Weighted clusters for the spin-1/2 Heisenberg model on a partly bond-decorated trellis lattice, J = (1, 1, 1)

Spins 1/2 sit on the infinite trellis lattice with an extra site on each bond of one kind. Its 2D cell has four sites (A1, A2, B1, B2), and A1(1,0) is A1 shifted by (1,0) cells. Each cell's seven bonds form three symmetry classes:
class 1, J₁ = 1: A1–A1(1,0), A2–A2(1,0) (original bonds, making chains)
class 2, J₂ = 1: A1–B1, A1–B2, A2–B1(−1,0), A2–B2 (making chains)
class 3, J₃ = 1: A1–A2(0,1) (original bonds, making dimers)
H = Σ J Sᵢ·Sⱼ counts each bond once, with ħ = 1. Bound the ground-state energy per site, e.

Bounds are rounded outwards (lower ones down, upper ones up). Unless stated otherwise, gaps and percentages come from the printed numbers.

Let c₁, c₂, c₃ be the means of ⟨S·S⟩ over each class. Then e = 0.5 c₁ + c₂ + 0.25 c₃. Adding angular momenta shows 2c₂ + c₃ ≥ −5/4 on a three-arm star (A1, B1, B2, A2(0,1)) and 2c₁ + 2c₂ ≥ −3/2 on a four-arm star (A1, B1, B2, A1(1,0), A1(−1,0)). Multiplying by 0.25 and 0.25 and summing gives e ≥ −0.6875.

Any state bounds e from above. These repeat a unit along the given cell vectors, perhaps with commuting or disjoint gates on top, so that interval arithmetic can evaluate them on the infinite lattice.
optimized unit | repeated by | e ≤
16 unentangled spins | (2,0) (1,−2) | −0.3642
16 spins with 28 commuting gates exp(−iθSᶻSᶻ), one a bond, in local axes | (2,0) (1,−2) | −0.4794
one 16-site and one 4-site cluster | (4,−1) (1,1) | −0.4640
one 16-site and one 4-site cluster joined by four 4-site gates | (4,−1) (1,1) | −0.4887

For Anderson's cluster bound, spread one cell's total couplings, 2 for c₁, 4 for c₂ and 1 for c₃, over the matching terms in a cluster, to make an operator W. Averaged over its symmetry copies, ⟨W⟩ = 4e in the ground state, so e ≥ λ/4 for its lowest eigenvalue λ. The weights can be tuned, and other terms added with weights that cancel over equivalent places, since neither changes that average. These are six of 48 clusters tried with tuned weights, each the best trade-off of bound and simplicity in its size range, except III, picked as a weaker contrast:
I, A1 with its five neighbours: A1, A2(0,1), B1, B2, A1(1,0), A1(−1,0)
II, a class-2 bond with its five neighbours and one further site: A1, B1, B2, A2(1,0), A1(1,0), A1(−1,0), A2(0,1), B2(1,0)
III, a square with four of its twelve neighbours and two further sites: A1, A1(1,0), A2(1,1), A2(0,1), B1, B1(0,1), B2(1,0), B2(0,1), A1(0,1), A2(1,0)
IV, B1 with its two neighbours and eight further sites: B1, A1, A2(1,0), B2, B2(1,0), A2, A1(1,0), A1(−1,0), A2(2,0), A2(0,1), A1(1,−1)
V, B1 with its two neighbours and ten further sites: B1, A1, A2(1,0), B2, B2(1,0), A2, A1(1,0), A1(−1,0), A2(2,0), A2(0,1), A1(1,−1), B1(1,0), B1(−1,0)
VI, a square with eight of its twelve neighbours and four further sites: A1, A1(1,0), A2(1,1), A2(0,1), A1(−1,0), A1(2,0), A2(−1,1), A2(2,1), B2, B1(1,0), B1(−1,1), B2(1,1), A1(−2,0), A1(3,0), A2(−2,1), A2(3,1)

The table has certified lower bounds on e, with the number of free weights in brackets. The gap is from a row's best bound to the best trial state's energy, relative to that energy's magnitude, 0.4887.
cluster | sites | bonds by class | equal weights | tuned weights | added pair terms | added four-site terms | gap | seconds
I | 6 | 2+2+1 | −0.6382 | none free | none free | none free | 31% | <0.1
II | 8 | 2+5+1 | −0.6444 | −0.5907 (5) | −0.5608 (13) | −0.5560 (45) | 14% | 0.3
III | 10 | 2+8+2 | −0.6789 | −0.6418 (1) | none free | none free | 31% | 0.3
IV | 11 | 4+6+2 | −0.6268 | −0.5618 (3) | −0.5491 (12) | −0.5454 (111) | 12% | 24
V | 13 | 4+10+2 | −0.6031 | −0.5537 (5) | −0.5465 (20) | not run | 12% | 1
VI | 16 | 10+4+6 | −0.9447 | −0.7937 (4) | −0.7908 (10) | not run | 62% | 18
On IV, tuned weights close 47% of the gap from −0.6268, added pair terms 9.2% and added four-site terms 2.7%. The 11 sites of IV beat the 16 of VI by 0.2454.

Number the sites of V from 1 to 13. Each row's terms share its weight evenly.
for | terms | equal weight | mean in a ground state of that W | tuned weight
c₁ | 2–7, 3–6 | 1 | −0.242 | 1.12
c₁ | 2–8, 3–9 | 1 | −0.227 | 0.88
c₂ | 1–2, 1–3 | 0.8 | −0.269 | 1.54
c₂ | 2–4, 3–5 | 0.8 | −0.059 | 1.3
c₂ | 4–6, 5–7 | 0.8 | −0.627 | 0.67
c₂ | 6–13, 7–12 | 0.8 | −0.177 | 0.28
c₂ | 8–13, 9–12 | 0.8 | −0.635 | 0.21
c₃ | 2–10, 3–11 | 1 | −0.530 | 1
Equal weights let c₂ be −0.635 on 8–13 but −0.059 on the equivalent 2–4. Tuning gives these two terms the weights 0.11 and 0.65, and both means become −0.322 in a mixture of the tuned W's lowest states. For total Sᶻ = 1/2, 3/2, 5/2, 7/2, 9/2, W's lowest levels are −2.2150, −2.2146, −2.1531, −2.0135, −1.7812, and no other sector goes below the least of them. With these rounded weights, interval Cholesky factorization proves W ≥ −2.2151, so e ≥ −0.5538. The table's −0.5537 comes from a separate certificate, with the weights tuned to seven decimals.

That optimum still tells apart operators that the lattice makes equivalent. Added terms equalize the sets (a), (b) and (c) in turn, each the best of up to four tried, using six of the 15 further free weights.
set | added terms | mean just before its turn | weight
(a) | S·S on 1–6, 1–7 | 0.092 | 0.18
(a) | S·S on 2–5, 3–4 | 0.061 | −0.65
(a) | S·S on 2–13, 3–12 | 0.091 | 0.01
(a) | S·S on 4–8, 5–9 | 0.143 | 0.46
(b) | S·S on 1–12, 1–13 | −0.235 | 0.09
(b) | S·S on 4–5 | −0.297 | −0.09
(c) | S·S on 2–3 | 0.046 | −0.19
(c) | S·S on 2–6, 3–7 | 0.057 | 0.05
(c) | S·S on 6–8, 7–9 | 0.070 | 0.14
The eight earlier weights are now 1, 1, 1.85, 1.56, 0.28, 0.19, 0.12, 1. With this rounding, W ≥ −2.1924, so e ≥ −0.5481, a gain of 0.0057. With unrounded weights, the three steps bring 78%, 13% and 9% of the gain. The table's −0.5465 comes from a separate certificate, with all 20 free weights tuned to seven decimals.

The best lower bound is the table's entry for IV with added four-site terms, whose certificate isn't printed. So −0.5454 ≤ e ≤ −0.4887, which is 0.1245 to 0.1812 below the unentangled state's −0.3642. Diagonalizing 20 sites with periods (4,−1) (1,1) gives an uncertified −0.5253.
uncertified mean | optimum of cluster IV | best trial state | difference × coefficient in e
c₁ | −0.2928 | −0.2029 | 0.0450
c₂ | −0.3168 | −0.3211 | −0.0043
c₃ | −0.3289 | −0.2649 | 0.0160
The last column adds up to 0.0567, which is cluster IV's gap.

Retuning cluster V, without added terms, at other values of J₂ gives these bounds, beside its uncertified means:
J₂ | e ≥ | c₁ | c₂ | c₃
0.25 | −0.3508 | −0.40 | −0.20 | −0.41
0.5 | −0.4080 | −0.37 | −0.25 | −0.39
0.75 | −0.4767 | −0.33 | −0.29 | −0.37
1.25 | −0.6370 | −0.25 | −0.34 | −0.34
1.5 | −0.7250 | −0.21 | −0.36 | −0.32
2 | −0.9131 | −0.12 | −0.39 | −0.29
Used as a trial state at another J₂, the original ground state has energy e + (c₂)(J₂ − 1), which can't be below that row's bound. Since e ≤ −0.4887, J₂ = 2 gives c₂ ≥ (−0.9131 + 0.4887)/1 ≥ −0.425 and J₂ = 0.25 gives c₂ ≤ (−0.3508 + 0.4887)/(−0.75) ≤ −0.183.